The order of the low levels of CH₂⁶⁺ (isosceles triangle with apex angle 120°, R = 1.5 bohr)

Two electrons move in the continuum around fixed nuclei: H(1) and H(2) are each a distance R from C, at an angle of 120°, where R = 1.5. In atomic units Ĥ = h₁ + h₂ + 1/r₁₂, with h = −∇²/2 − 1/r_H(1) − 6/r_C − 1/r_H(2). Energies omit the nuclear repulsion, 2·6/1.5 + 1/2.598 ≈ 8.385. The point group is C2v, with H(1) at (0, 1.30, −0.56), C at (0, 0, 0.19) and H(2) at (0, −1.30, −0.56). Levels are numbered 1¹A₁, 2¹A₁, … in each sector. How much of their order can be proved?

Bounds are rounded outwards (lower ones down, upper ones up). Gaps come from the printed numbers.

The states of h below −1.54 are counted by the eigenvalues above 1 of its Birman–Schwinger kernel. Expanding that in 1950 Sturmians, with a bound on the rest, shows that eigenvalue number 31 is at most 0.937, so there are only 30: 13×a₁ + 7×b₂ + 7×b₁ + 3×a₂. Gaussian orbitals |i⟩ approximate those, and 4×b₂ + 7×a₁ + 3×b₁ + a₂ more allow for correlation. Bounds on their residuals prove h ≥ Σ eᵢ|i⟩⟨i| − 1.54(1 − P), where P projects on all 45. These are the main ones used below, with their radius about the centre of charge, their mean inverse distance from each kind of centre (which shows where they sit) and their e:

orbital | √⟨r²⟩ | ⟨1/r_H(1)⟩ | ⟨1/r_C⟩ | e
1a₁ | 0.343 | 0.67 | 6.00 | −19.338
2a₁ | 0.939 | 0.80 | 1.47 | −6.058
1b₂ | 0.944 | 0.77 | 1.45 | −5.984
1b₁ | 0.903 | 0.63 | 1.53 | −5.746
3a₁ | 1.1 | 0.56 | 1.53 | −5.613
2b₂ | 1.6 | 0.95 | 0.84 | −3.670
4a₁ | 1.6 | 0.91 | 0.82 | −3.551
5a₁ | 1.7 | 0.63 | 0.77 | −3.207
1a₂ | 1.6 | 0.61 | 0.74 | −3.153
2b₁ | 1.7 | 0.57 | 0.75 | −3.098

Without repulsion a configuration has its bare energy, the sum of its e. A state with an electron outside P is only known to lie above −19.338 − 1.54 = −20.878, a ceiling on every bound from these orbitals. Bazley's projection restores part of the repulsion: by Cauchy–Schwarz, 1/r₁₂ is at least the operator that is (Q r₁₂ Q)⁻¹ on a set Q of configurations and 0 elsewhere, so that replacement lowers every level. Here Q holds all 2025 products, and the true Ĥ in the same space gives upper bounds (34 s). Each gap is relative to the level's distance below the one-electron ion at −19.334.

level | leading configuration (uncertified) | its bare energy | lower | upper | gap
1¹A₁ | (1a₁)² 99% | −19.338 − 19.338 = −38.676 | −35.316 | −35.065 | 1.6%
1³A₁ | 1a₁ 2a₁ 94% | −19.338 − 6.058 = −25.396 | −24.269 | −24.257 | 0.24%
2¹A₁ | 1a₁ 2a₁ 94% | −19.338 − 6.058 = −25.396 | −24.125 | −24.085 | 0.84%
1³B₂ | 1a₁ 1b₂ 97% | −19.338 − 5.984 = −25.322 | −24.091 | −24.076 | 0.32%
1¹B₂ | 1a₁ 1b₂ 95% | −19.338 − 5.984 = −25.322 | −23.994 | −23.960 | 0.73%
1³B₁ | 1a₁ 1b₁ 97% | −19.338 − 5.746 = −25.084 | −23.790 | −23.773 | 0.38%
2³A₁ | 1a₁ 3a₁ 94% | −19.338 − 5.613 = −24.951 | −23.723 | −23.707 | 0.37%
1¹B₁ | 1a₁ 1b₁ 96% | −19.338 − 5.746 = −25.084 | −23.673 | −23.634 | 0.91%
3¹A₁ | 1a₁ 3a₁ 94% | −19.338 − 5.613 = −24.951 | −23.588 | −23.545 | 1.0%
2³B₂ | 1a₁ 2b₂ 96% | −19.338 − 3.670 = −23.008 | −22.237 | −22.215 | 0.76%
2¹B₂ | 1a₁ 2b₂ 93% | −19.338 − 3.670 = −23.008 | −22.200 | −22.168 | 1.1%
3³A₁ | 1a₁ 4a₁ 97% | −19.338 − 3.551 = −22.889 | −22.165 | −22.145 | 0.71%
4¹A₁ | 1a₁ 4a₁ 93% | −19.338 − 3.551 = −22.889 | −22.131 | −22.102 | 1.0%
4³A₁ | 1a₁ 5a₁ 94% | −19.338 − 3.207 = −22.545 | −21.864 | −21.844 | 0.80%
5¹A₁ | 1a₁ 5a₁ 91% | −19.338 − 3.207 = −22.545 | −21.835 | −21.807 | 1.1%
1³A₂ | 1a₁ 1a₂ 97% | −19.338 − 3.153 = −22.491 | −21.809 | −21.786 | 0.94%
1¹A₂ | 1a₁ 1a₂ 97% | −19.338 − 3.153 = −22.491 | −21.807 | −21.784 | 0.94%
2³B₁ | 1a₁ 2b₁ 95% | −19.338 − 3.098 = −22.436 | −21.752 | −21.730 | 0.92%
2¹B₁ | 1a₁ 2b₁ 94% | −19.338 − 3.098 = −22.436 | −21.737 | −21.711 | 1.1%

The same calculation puts every other level at −21.681 or above, so exactly 10·1 + 9·3 = 37 states lie lower, counting each level's spin and spatial degeneracy. The proved order is 1¹A₁ < 1³A₁ < {2¹A₁, 1³B₂} < 1¹B₂ < 1³B₁ < 2³A₁ < 1¹B₁ < 3¹A₁ < 2³B₂ < 2¹B₂ < 3³A₁ < 4¹A₁ < 4³A₁ < {5¹A₁, 1³A₂, 1¹A₂} < {2³B₁, 2¹B₁}, with overlapping enclosures in braces. Repulsion puts 2³A₁ below 1¹B₁, although 1a₁ 3a₁ starts 0.133 above 1a₁ 1b₁.

Separate Temple–Lehmann bounds with correlated Gaussians narrow 1¹A₁ to [−35.0739350, −35.0738973], 1³A₁ to [−24.25951, −24.25828] and 1³B₂ to [−24.078156, −24.077404]. That sharpens the order to 1¹A₁ < 1³A₁ < 2¹A₁ < 1³B₂ < 1¹B₂ < 1³B₁ < 2³A₁ < 1¹B₁ < 3¹A₁ < 2³B₂ < 2¹B₂ < 3³A₁ < 4¹A₁ < 4³A₁ < {5¹A₁, 1³A₂, 1¹A₂} < {2³B₁, 2¹B₁}.

Where one configuration makes up at least half of both a triplet and a singlet of the same symmetry, the best of these enclosures test Hund's rule. The means are those of the pure configuration in each spin:

configuration | levels | ⟨r₁₂⟩ | ⟨1/r₁₂⟩ | singlet − triplet | lower level
1a₁ 2a₁ | 1³A₁, 2¹A₁ | 0.990, 0.962 | 1.21, 1.44 | [0.13328, 0.17451] | triplet
1a₁ 1b₂ | 1³B₂, 1¹B₂ | 0.923, 0.880 | 1.32, 1.51 | [0.083404, 0.118156] | triplet
1a₁ 1b₁ | 1³B₁, 1¹B₁ | 0.880, 0.833 | 1.38, 1.59 | [0.100, 0.156] | triplet
1a₁ 3a₁ | 2³A₁, 3¹A₁ | 0.942, 0.909 | 1.28, 1.52 | [0.119, 0.178] | triplet
1a₁ 2b₂ | 2³B₂, 2¹B₂ | 1.56, 1.55 | 0.798, 0.853 | [0.015, 0.069] | triplet
1a₁ 4a₁ | 3³A₁, 4¹A₁ | 1.60, 1.59 | 0.757, 0.808 | [0.014, 0.063] | triplet
1a₁ 5a₁ | 4³A₁, 5¹A₁ | 1.69, 1.69 | 0.730, 0.768 | [0.009, 0.057] | triplet
1a₁ 1a₂ | 1³A₂, 1¹A₂ | 1.58, 1.58 | 0.735, 0.739 | [−0.021, 0.025] | undecided
1a₁ 2b₁ | 2³B₁, 2¹B₁ | 1.66, 1.65 | 0.733, 0.760 | [−0.007, 0.041] | undecided